The 3dσ level of NBe¹⁰⁺ at R = 1 bohr

An electron in ℝ³ has H = −½Δ − 7/r_A − 4/r_B in atomic units, with A and B fixed 1 apart. In ξ = r_A+r_B and η = r_B−r_A, 3dσ has axial angular momentum m = 0, no node in ξ and 2 nodes in η. We enclose the 3dσ eigenvalue E.

Bounds are rounded outwards (lower ones down, upper ones up). Gaps and percentages come from the printed numbers, unless stated otherwise.

At R = 0 the level is the 3d state of charge 11, at −121/18. 1sσ, 2pσ and 3dσ never cross, so at large R they end at −49/2 (n = 1 on A), −8 (n = 1 on B) and −49/8 (n = 2 on A), 3dσ with parabolic numbers n₁ = 0, n₂ = 1.

With E = −2p², 2r_Ar_B(H−E) splits into
X = −∂(ξ²−1)∂ + p²(ξ²−1) − 11ξ on ξ > 1 and Y = −∂(1−η²)∂ + p²(1−η²) − 3η on |η| < 1.
Let α be X's lowest eigenvalue, and β Y's third. Both grow with p, and they cancel at the p of 3dσ. So any p and λ with α ≥ λ ≥ −β prove E ≥ −2p², and the reverse inequalities prove the reverse.

For a lower bound take p = 2.18 and λ = −8.5, and put ν = 11/2p = 275/109 and x = 4.36(ξ−1). Expand in Laguerre functions, f = e^(−x/2) Σ cₖLₖ(x). X is the diagonal 8.72(k+1/2) − ν(ν−1) − 11, plus D†D with D = x d/dx + x/2 − 166/109. D†D is a sum of squares that link neighbouring k. Dropping the squares that reach k ≥ 2 can only lower X + 8.5. It leaves a diagonal tail ≥ 15.4 and this form, exact in the proof and rounded here:
−1.982c₀² + 6.738c₁² + (1.523c₀ + c₁)².
Gaussian elimination, here and below on the exact form, gives the pivots 0.337 (c₀), 0.857 (c₁). Each negative one counts an eigenvalue under λ, and with no negative pivot, α ≥ −8.5.

On series Σ (2l+1)uₗPₗ(η) of Legendre polynomials, Y − 8.5 has the form Σ [(2l+1)(l²+l−11.5)uₗ² + 3(l+1)(uₗ−uₗ₊₁)² + 4.7524(l+1)(l+2)(uₗ−uₗ₊₂)²/(2l+3)]. Dropping the squares that reach l ≥ 6 leaves a tail ≥ 30.5 and this symmetric 6×6 band matrix:
l | diagonal | to l+1 | to l+2 | pivot
0 | −5.332 | −3 | −3.168 | −5.33
1 | −13.80 | −6 | −5.703 | −12.1
2 | −1.185 | −9 | −8.147 | 2.17
3 | 40.76 | −12 | −10.56 | 20.7
4 | 111.6 | −15 | – | 10.0
5 | 229.1 | – | – | 105
With 2 negative pivots, β ≥ 8.5 and E ≥ −2(2.18)² ≥ −9.51.

For an upper bound keep every square, but set the coefficients with k ≥ 2 or l ≥ 6 to zero, which can only raise α and β. At p = 2.16, λ = −8.5 and ν = 275/108, X + 8.5 gives
−2.117c₀² + 6.523c₁² + (1.546c₀ + c₁)² + (0.5463c₁)²,
which is about −0.18 at (c₀, c₁) = (4, −1), so α < −8.5. Y − 8.5 gives Σ [(2l+1)(l²+l−11.5)uₗ² + 3(l+1)(uₗ−uₗ₊₁)² + 4.6656(l+1)(l+2)(uₗ−uₗ₊₂)²/(2l+3)]:
l | diagonal | to l+1 | to l+2 | pivot
0 | −5.390 | −3 | −3.110 | −5.39
1 | −13.90 | −6 | −5.599 | −12.2
2 | −1.391 | −9 | −7.998 | 1.89
3 | 40.47 | −12 | −10.37 | 16.8
4 | 124.2 | −15 | – | −13.3
5 | 261.9 | – | – | 380
With 3 negative pivots, β < 8.5 and E < −9.33.

Keeping N Laguerre and L Legendre terms, and tuning p, gives these bounds on E. The spreads are the distances between the two bounds on α, and on β, at the true p.
N | L | α spread | β spread | lower | upper | gap/(−E) | time
0 | 0 | – | – | −35.4 | none | – | 5 ms
2 | 4 | 0.01 | 1 | −11.8 | −9.2 | 28% | 8 ms
2 | 6 | 0.01 | 0.02 | −9.444 | −9.402 | 0.45% | 7 ms
3 | 8 | 2×10⁻⁵ | 3×10⁻⁵ | −9.406904 | −9.406833 | 0.00075% | 8 ms
4 | 10 | 4×10⁻⁷ | 1×10⁻⁸ | −9.40684397 | −9.40684338 | 6.3×10⁻⁶% | 8 ms
The first row, with no squares, solves 2p + 5.5/p − 30.25/p² = 8. With long cuts but one whole group of squares omitted, the bound is −16.6 without p²(1−η²) (76% too low), −14.0 without 3(1−η) (49% too low) and −11.7 without D†D (24% too low).

Uncertified, the eigenfunctions of X and Y for 3dσ have ⟨ξ⟩ = 1.336, ⟨ξ²⟩ = 1.889, ⟨η⟩ = −0.029 and ⟨η²⟩ = 0.469. So ⟨1/r_A⟩ = 2(1.336 − 0.029)/(1.889 − 0.469) = 1.84, ⟨1/r_B⟩ = 2(1.336 + 0.029)/(1.889 − 0.469) = 1.92. Their unrounded values give ⟨−½Δ⟩ = 11.2 and, by the virial theorem, dE/dR = −1.8.

Changing B's charge at R = 1, cuts that reach a gap of 0.01% before rounding give:
Z_B | p | N | L | E
0 | 1.2 | 3 | 7 | [−2.7225, −2.7222]
1 | 1.4 | 3 | 7 | [−3.9516, −3.9512]
2 | 1.7 | 3 | 7 | [−5.5684, −5.5678]
3 | 1.9 | 3 | 7 | [−7.4609, −7.4602]
4 | 2.2 | 3 | 7 | [−9.4076, −9.4068]
5 | 2.4 | 3 | 7 | [−11.304, −11.302]
6 | 2.6 | 3 | 7 | [−13.184, −13.183]